Anticommuting sets for a cluster–Ising model on a sawtooth ring of three triangles

Each site has a spin ½ with Pauli matrices X, Y, Z, and a string is a product of these. Enclose the lowest eigenvalue E₀ of
  (a) H = −X₁Z₂Z₃Z₅Z₆ − Z₁X₂Z₃ − Z₁Z₂X₃Z₄Z₅ − Z₃X₄Z₅ − Z₁Z₃Z₄X₅Z₆ − Z₁Z₅X₆ − 3X₁X₂ − 3X₁X₃ − 3X₁X₅ − 3X₁X₆ − 3X₂X₃ − 3X₃X₄ − 3X₃X₅ − 3X₄X₅ − 3X₅X₆
  (b) H = −X₁Z₂Z₃Z₅Z₆ − Z₁X₂Z₃ − Z₁Z₂X₃Z₄Z₅ − Z₃X₄Z₅ − Z₁Z₃Z₄X₅Z₆ − Z₁Z₅X₆ − 2Z₁Z₂ − 2Z₁Z₃ − 2Z₁Z₅ − 2Z₁Z₆ − 2Z₂Z₃ − 2Z₃Z₄ − 2Z₃Z₅ − 2Z₄Z₅ − 2Z₅Z₆

Bounds are rounded outwards (lower ones down, upper ones up). Percentages come from the rounded numbers as printed.

(a) Giving each term its own lowest eigenvalue, E₀ ≥ −33. These terms anticommute:
  X₁Z₂Z₃Z₅Z₆ with X₁X₂, X₁X₃, X₁X₅, X₁X₆, X₃X₄, X₄X₅
  Z₁X₂Z₃ with X₁X₂, X₁X₅, X₁X₆, X₂X₃, X₃X₄, X₃X₅
  Z₁Z₂X₃Z₄Z₅ with X₁X₃, X₁X₆, X₂X₃, X₃X₄, X₃X₅, X₅X₆
  Z₃X₄Z₅ with X₁X₃, X₁X₅, X₂X₃, X₃X₄, X₄X₅, X₅X₆
  Z₁Z₃Z₄X₅Z₆ with X₁X₂, X₁X₅, X₂X₃, X₃X₅, X₄X₅, X₅X₆
  Z₁Z₅X₆ with X₁X₂, X₁X₃, X₁X₆, X₃X₅, X₄X₅, X₅X₆
A sum Σ aP of mutually anticommuting strings squares to Σ a², so it is at least −√(Σ a²). Splitting the terms into such groups,
  −3X₂X₃ − Z₃X₄Z₅ ≥ −√(9 + 1) = −√10
  −Z₁X₂Z₃ − 3X₃X₄ ≥ −√(1 + 9) = −√10
  −3X₃X₅ − Z₁Z₂X₃Z₄Z₅ ≥ −√(9 + 1) = −√10
  −3X₄X₅ − Z₁Z₅X₆ ≥ −√(9 + 1) = −√10
  −3X₁X₆ − X₁Z₂Z₃Z₅Z₆ ≥ −√(9 + 1) = −√10
  −3X₅X₆ − Z₁Z₃Z₄X₅Z₆ ≥ −√(9 + 1) = −√10
  −3X₁X₂ − 3X₁X₃ − 3X₁X₅ ≥ −9 (term by term)
and E₀ ≥ −9 − 6√10 ≥ −27.9737.

Putting a = ⟨P⟩ gives Σ⟨P⟩² ≤ 1 on any such set. These inequalities can be added with weights, even where the sets overlap. The weighted sets
  1 × {Z₁X₂Z₃, X₁X₂}
  2 × {Z₁X₂Z₃, X₂X₃}
  2 × {Z₃X₄Z₅, X₃X₄}
  1 × {Z₃X₄Z₅, X₁X₅}
  2 × {Z₁Z₂X₃Z₄Z₅, X₁X₃}
  1 × {Z₁Z₂X₃Z₄Z₅, X₃X₅}
  1 × {Z₁Z₅X₆, X₃X₅}
  2 × {Z₁Z₅X₆, X₄X₅}
  1 × {Z₁Z₃Z₄X₅Z₆, X₁X₅}
  2 × {Z₁Z₃Z₄X₅Z₆, X₅X₆}
  1 × {X₁Z₂Z₃Z₅Z₆, X₁X₂}
  2 × {X₁Z₂Z₃Z₅Z₆, X₁X₆}
add up to 3⟨X₁Z₂Z₃Z₅Z₆⟩² + 3⟨Z₁X₂Z₃⟩² + 3⟨Z₁Z₂X₃Z₄Z₅⟩² + 3⟨Z₃X₄Z₅⟩² + 3⟨Z₁Z₃Z₄X₅Z₆⟩² + 3⟨Z₁Z₅X₆⟩² + 2⟨X₁X₂⟩² + 2⟨X₁X₃⟩² + 2⟨X₁X₅⟩² + 2⟨X₁X₆⟩² + 2⟨X₂X₃⟩² + 2⟨X₃X₄⟩² + 2⟨X₃X₅⟩² + 2⟨X₄X₅⟩² + 2⟨X₅X₆⟩² ≤ 18. By Cauchy–Schwarz, with each squared coupling divided by its coefficient in that sum,
  ⟨H⟩² ≤ 18·(1/3 + 1/3 + 1/3 + 1/3 + 1/3 + 1/3 + 9/2 + 9/2 + 9/2 + 9/2 + 9/2 + 9/2 + 9/2 + 9/2 + 9/2) = 765,
so E₀ ≥ −3√85 ≥ −27.6587.

For an upper bound, take the uniform mixture with X₁X₂ = X₂X₃ = X₄X₅ = X₁X₆ = X₅X₆ = 1. Only products of the fixed strings have nonzero means, so ⟨X₁Z₂Z₃Z₅Z₆⟩ = ⟨Z₁X₂Z₃⟩ = ⟨Z₁Z₂X₃Z₄Z₅⟩ = ⟨Z₃X₄Z₅⟩ = ⟨Z₁Z₃Z₄X₅Z₆⟩ = ⟨Z₁Z₅X₆⟩ = 0, ⟨X₁X₃⟩ = ⟨X₁X₅⟩ = ⟨X₃X₄⟩ = ⟨X₃X₅⟩ = 1. This gives ⟨H⟩ = −3 − 3 − 3 − 3 − 3 − 3 − 3 − 3 − 3 = −27.

Hence −27.6587 ≤ E₀ ≤ −27, a gap of 2.4% of the trial energy's depth below the spectrum's mean (at 0). Numerically (uncertified) E₀ ≈ −27.1676, so the lower bound has 75% of the slack.

(b) Term by term, E₀ ≥ −24. These terms anticommute:
  X₁Z₂Z₃Z₅Z₆ with Z₁Z₂, Z₁Z₃, Z₁Z₅, Z₁Z₆
  Z₁X₂Z₃ with Z₁Z₂, Z₂Z₃
  Z₁Z₂X₃Z₄Z₅ with Z₁Z₃, Z₂Z₃, Z₃Z₄, Z₃Z₅
  Z₃X₄Z₅ with Z₃Z₄, Z₄Z₅
  Z₁Z₃Z₄X₅Z₆ with Z₁Z₅, Z₃Z₅, Z₄Z₅, Z₅Z₆
  Z₁Z₅X₆ with Z₁Z₆, Z₅Z₆
Grouping the terms,
  −Z₁X₂Z₃ − 2Z₂Z₃ ≥ −√(1 + 4) = −√5
  −2Z₃Z₄ − Z₃X₄Z₅ ≥ −√(4 + 1) = −√5
  −2Z₁Z₅ − X₁Z₂Z₃Z₅Z₆ ≥ −√(4 + 1) = −√5
  −2Z₃Z₅ − Z₁Z₂X₃Z₄Z₅ ≥ −√(4 + 1) = −√5
  −2Z₄Z₅ − Z₁Z₃Z₄X₅Z₆ ≥ −√(4 + 1) = −√5
  −Z₁Z₅X₆ − 2Z₁Z₆ ≥ −√(1 + 4) = −√5
  −2Z₁Z₂ − 2Z₁Z₃ − 2Z₅Z₆ ≥ −6 (term by term)
and E₀ ≥ −6 − 6√5 ≥ −19.4165.

The weighted sets
  1 × {Z₁X₂Z₃, Z₁Z₂}
  2 × {Z₁X₂Z₃, Z₂Z₃}
  1 × {Z₃X₄Z₅, Z₃Z₄}
  2 × {Z₃X₄Z₅, Z₄Z₅}
  2 × {Z₁Z₂X₃Z₄Z₅, Z₁Z₃}
  1 × {Z₁Z₂X₃Z₄Z₅, Z₃Z₄}
  2 × {Z₁Z₅X₆, Z₁Z₆}
  2 × {Z₁Z₃Z₄X₅Z₆, Z₃Z₅}
  1 × {Z₁Z₅X₆, Z₅Z₆}
  1 × {Z₁Z₃Z₄X₅Z₆, Z₅Z₆}
  1 × {X₁Z₂Z₃Z₅Z₆, Z₁Z₂}
  2 × {X₁Z₂Z₃Z₅Z₆, Z₁Z₅}
add up to 3⟨X₁Z₂Z₃Z₅Z₆⟩² + 3⟨Z₁X₂Z₃⟩² + 3⟨Z₁Z₂X₃Z₄Z₅⟩² + 3⟨Z₃X₄Z₅⟩² + 3⟨Z₁Z₃Z₄X₅Z₆⟩² + 3⟨Z₁Z₅X₆⟩² + 2⟨Z₁Z₂⟩² + 2⟨Z₁Z₃⟩² + 2⟨Z₁Z₅⟩² + 2⟨Z₁Z₆⟩² + 2⟨Z₂Z₃⟩² + 2⟨Z₃Z₄⟩² + 2⟨Z₃Z₅⟩² + 2⟨Z₄Z₅⟩² + 2⟨Z₅Z₆⟩² ≤ 18. By Cauchy–Schwarz,
  ⟨H⟩² ≤ 18·(1/3 + 1/3 + 1/3 + 1/3 + 1/3 + 1/3 + 4/2 + 4/2 + 4/2 + 4/2 + 4/2 + 4/2 + 4/2 + 4/2 + 4/2) = 360,
so E₀ ≥ −6√10 ≥ −18.9737.

For an upper bound, take these blocks side by side (unnormalized, with Z = 1 on ↑):
  |↓↑↓⟩ + |↓↓↑⟩ + 7|↓↓↓⟩ on sites 1, 4 and 6, with ⟨Z₁⟩ = −1, ⟨X₄⟩ = 14/51, ⟨Z₄⟩ = ⟨Z₆⟩ = −49/51, ⟨X₁Z₆⟩ = 0, ⟨Z₁Z₄⟩ = ⟨Z₁Z₆⟩ = 49/51, ⟨Z₁X₆⟩ = −14/51, ⟨Z₁Z₄Z₆⟩ = −47/51
  |↑↓↓⟩ + 7|↓↓↓⟩ on sites 2, 3 and 5, with ⟨Z₂⟩ = ⟨Z₂Z₃Z₅⟩ = −24/25, ⟨Z₃⟩ = ⟨Z₅⟩ = −1, ⟨X₂Z₃⟩ = −7/25, ⟨Z₂Z₃⟩ = 24/25, ⟨Z₃X₅⟩ = ⟨Z₂X₃Z₅⟩ = 0, ⟨Z₃Z₅⟩ = 1
A term's mean is the product of its parts' means in the blocks. This gives ⟨H⟩ = −(−1)·(−7/25) − 14/51 − (−14/51)·(−1) − 2·(−1)·(−24/25) − 2·(−1)·(−1) − 2·(−1)·(−1) − 2·(49/51) − 2·(24/25) − 2·(−1)·(−49/51) − 2 − 2·(−49/51)·(−1) − 2·(−1)·(−49/51) = −7801/425 ≤ −18.3552.

Hence −18.9737 ≤ E₀ ≤ −18.3552, a gap of 3.4% of the trial energy's depth below the spectrum's mean (at 0). Numerically E₀ ≈ −18.5617, so the lower bound has 67% of the slack. In the numerical ground state the sets have Σ⟨P⟩² ≈ 0.98, 0.98, 0.98, 0.98, 0.98, 0.94, 0.98, 0.98, 0.98, 0.94, 0.94, 0.98. Equality in the bound would need, among other things, ⟨X₁Z₂Z₃Z₅Z₆⟩ ≈ 0.32, ⟨Z₁Z₂X₃Z₄Z₅⟩ ≈ 0.32 and ⟨Z₁Z₃Z₄X₅Z₆⟩ ≈ 0.32, where that state has 0.13, 0.13 and 0.13.